Exactly solvable pieces for the SU(4) Heisenberg model on the plaquette square lattice, J = (3/4, 1)

SU(4) spins, each with four colours, sit on the infinite plaquette square lattice. Its 2D cell has four sites (A1 to A4), and A2(0,−1) is A2 shifted by (0,−1) cells. Each cell's eight bonds form two symmetry classes:
class 1, J₁ = 3/4: A1–A2, A1–A4, A2–A3, A3–A4 (making squares)
class 2, J₂ = 1: A1–A2(0,−1), A1–A4(−1,0), A2–A3(−1,0), A3–A4(0,1) (making squares)
H = Σ J Pᵢⱼ counts each bond once, and Pᵢⱼ swaps two sites' colours. Bound the ground-state energy per site, e.

Decimal bounds are rounded outwards (lower ones down, upper ones up). Gaps and percentages come from the printed numbers.

Let pₖ be the mean of ⟨P⟩ over class k. The classes have 1 and 1 bonds per site, so e = (3/4)p₁ + p₂. An operator inequality on a small piece, averaged over its symmetry copies, constrains p₁ and p₂ in any state. Minimizing e under such constraints gives a lower bound. A piece's sites are numbered as listed. The sum C of all swaps within a set equals Σ (column − row) over the boxes of its Young diagram, which has at most four rows, and subsets' diagrams combine by the Littlewood–Richardson rule. Diagrams are given by row lengths, in the order of the C terms.

Single bonds allow −1 ≤ p₁, p₂ ≤ 1, so e ≥ −7/4, with the optimum p = (−1, −1).

Stars.
(a) On the four-arm star {A1, A2, A4, A2(0,−1), A4(−1,0)}, P₁₂+P₁₃+P₁₄+P₁₅ = C(1…5) − C(2…5) has minimum −3, at [2,1³] [2,1,1] (C = −5, −2), and next −2, for example at [2,2,1] [2,2] (C = −2, 0). Its bonds 1–2, 1–3 (class 1) and 1–4, 1–5 (class 2) give 2p₁ + 2p₂ ≥ −3, which the last optimum's −4 violates.
By p₂ ≥ −1 and (a), e = (1/4)p₂ + (3/8)(2p₁ + 2p₂) ≥ −1/4 − 9/8 = −11/8, now at p = (−1/2, −1).

Complete multipartite pieces gain nothing, as p = (−1/2, −1) still satisfies all 3 inequalities kept for these pieces, which aren't listed here.

Trial states give upper bounds.
A group of n sites, antisymmetrized in n colours, has P = −1 inside. Between groups of n and m sites with s colours in common, ⟨P⟩ = s/(nm).
Colour {A1, A2(0,−1)} with 1,2, {A2, A1(0,1)} with 3,4, {A3, A4(0,1)} with 1,2 and {A4, A3(0,−1)} with 3,4, and repeat by (1,0) and (0,2). Then p₁ = 0 and p₂ = (4 × (−1) + 4 × 0)/8 = −1/2, so e ≤ −1/2 = −0.5.
Colour {A1, A2(0,−1), A4(−1,0), A3(−1,−1)} with 1,2,3,4, and repeat in every cell. Then p₁ = 1/4 and p₂ = −1, so e ≤ −13/16 = −0.8125.
Random colours have e = 7/16, and the second state gains 5/4 on that.

Each row keeps the pieces above it, except in the last column. Gaps run from the exact fractions above to the −13/16 of the second state, relative to that gain.
pieces added | inequalities kept for these pieces (the strongest for each left side) | e ≥ | gap | e ≥ from these and single bonds
single bonds | 4 | −1.7500 | 75% | −1.7500
stars | 5 | −1.3750 | 45% | −1.3750
complete multipartite pieces | 3 | −1.3750 | 45% | −1.7500
Of the inequalities kept in all rows together, seven aren't printed above, as no bound in the table needs them.

So −1.3750 ≤ e ≤ −0.8125. The second state leaves slack 0 in p₂ ≥ −1 and 3/2 in (a). Multiplied by 1/4 and 3/8, that is 0% and 100% of the gap of 9/16. With e ≤ −13/16, the inequalities above force p₁ ≤ 0.250; p₂ ≤ −0.062. Separable pairs have p₂ ≥ 0, so there are entangled bonds in class 2.

Varying J₁ alone needs no new inequality. The bound is then a broken line:
J₁ | optimal p | e ≥
0 to 1 | (−1/2, −1) | −1 − (1/2)J₁
1 to 2 | (−1, −1/2) | −1/2 − J₁